Bottom of the lowest band, from local energies, in a base-centred orthorhombic lattice with space group Cmcm

A particle in the infinite continuum has H = −∇² + V, where

V = 8 C₁ + 5 C₂
C₁ = cos x cos y
C₂ = sin 2y sin z

The coordinates are the phases bᵢ·r of the conventional cell's reciprocal basis, so ∇² = ∂x² + 1.5∂y² + 2∂z², with energies in units of ħ²b₁²/2m. Reciprocal vectors G = (h, j, l) have integer entries with h + j even, and |G|² = h² + 1.5j² + 2l². Bound the least energy E₀, which is measured from V's mean.

Bounds are rounded outwards (lower ones down, upper ones up). Percentages come from the printed numbers.

Term by term V ≥ −(8×1 + 5×1) = −13, and subdividing the cell proves V ≥ v = −11.3. To improve on E₀ ≥ −11.3, write H = (∇ + ∇S)†·(∇ + ∇S) + ε, with S real and periodic. Here ε = V + ∇²S − |∇S|² is the local energy of exp(−S). The first term is nonnegative and annihilates exp(−S), so min ε ≤ E₀ ≤ max ε (Barta).

Build S from C₁ and C₂. Each symmetrized wave C below has −∇²C = tC, so its coefficient in ∇Cᵢ·∇Cⱼ is that in CᵢCⱼ times (tᵢ + tⱼ − t)/2.

wave | t | size at most
C₁ | 2.5 | 1
C₂ | 8 | 1
C₃ = cos 2x | 4 | 1
C₄ = cos x sin y sin z | 4.5 | 1
C₅ = cos 2y | 6 | 1
C₆ = cos 2z | 8 | 1
C₇ = cos 2x cos 2y | 10 | 1
C₈ = cos x sin 3y sin z | 16.5 | 1
C₉ = cos 4y | 24 | 1
C₁₀ = cos 4y cos 2z | 32 | 1

C₁² = 1/4 + (1/4) C₃ + (1/4) C₅ + (1/4) C₇, so |∇C₁|² = 5/8 + (1/8) C₃ − (1/8) C₅ − (5/8) C₇
C₁C₂ = (1/2) C₄ + (1/2) C₈, so ∇C₁·∇C₂ = (3/2) C₄ − (3/2) C₈
C₂² = 1/4 − (1/4) C₆ − (1/4) C₉ + (1/4) C₁₀, so |∇C₂|² = 2 − C₆ + C₉ − 2 C₁₀

For S = s₁C₁ + s₂C₂, ε has mean −0.625 s₁² − 2 s₂², and its terms include C₁ times 8 − 2.5 s₁ and C₂ times 5 − 8 s₂.

The coefficients 3.2 and 0.625 would make ∇²S cancel V. Tuned for a term-by-term estimate, S = 0.62 C₂ gives
ε = −0.7688 + 8 C₁ + 0.04 C₂ + 0.3844 C₆ − 0.3844 C₉ + 0.7688 C₁₀.
The waves add up to at most 9.578 in size, so E₀ ≥ −10.35.

Tuned for the true minimum, S = 0.97 C₁ + 0.41 C₂ gives
ε = −0.9242625 + 5.575 C₁ + 1.72 C₂ − 0.1176125 C₃ − 1.1931 C₄ + 0.1176125 C₅ + 0.1681 C₆ + 0.5880625 C₇ + 1.1931 C₈ − 0.1681 C₉ + 0.3362 C₁₀.
At (0, π, π/2), ε ≈ −6.58, and subdivision proves −6.65 ≤ ε ≤ 6.4 everywhere.

Since min ε is concave in S, it can be maximized numerically, and then proved by subdivision. The listed waves join S in order of their terms' sizes in the last ε above. The shortfall is measured from the upper end of −4.6704 ≤ E₀ ≤ −4.6703, which Ritz's method and a Schur complement give in 613 fully symmetric functions (the ground state is positive, so it has that symmetry).

waves in S | rounded coefficients of C₁, C₂ | E₀ ≥ | relative shortfall | time
C₁ and C₂ | 0.97, 0.41 | −6.65 | 42% | 54 ms
+ C₄, C₈ | 1.5, 0.33 | −5.62 | 20% | 0.5 s
+ C₆, C₇, C₁₀ | 1.6, 0.32 | −5.39 | 15% | 1.7 s
+ C₃, C₅, C₉ | 1.5, 0.45 | −5.14 | 10% | 5.0 s
+ 10 more from the previous row's ε | 1.9, 0.42 | −4.85 | 3.8% | 1.1 s
+ 20 more from the previous row's ε | 2.2, 0.41 | −4.738 | 1.4% | 1.9 s

Add one wave to C₁ and C₂ and optimize again, for six of the eight others. C₄ with a rounded coefficient of −0.44 gives E₀ ≥ −5.67 (removing 50% of the shortfall), C₆ with 0.064 gives −6.20 (23%), C₇ with 0.12 gives −6.56 (4.5%), C₈ with 0.058 gives −6.39 (13%), C₉ with −0.019 gives −6.47 (9.1%) and C₁₀ with 0.016 gives −6.49 (8.1%).

Second-order perturbation theory gives −8²×(1/4)/2.5 − 5²×(1/4)/8 ≈ −7.181, which is provably too low, by about 54% of |E₀|.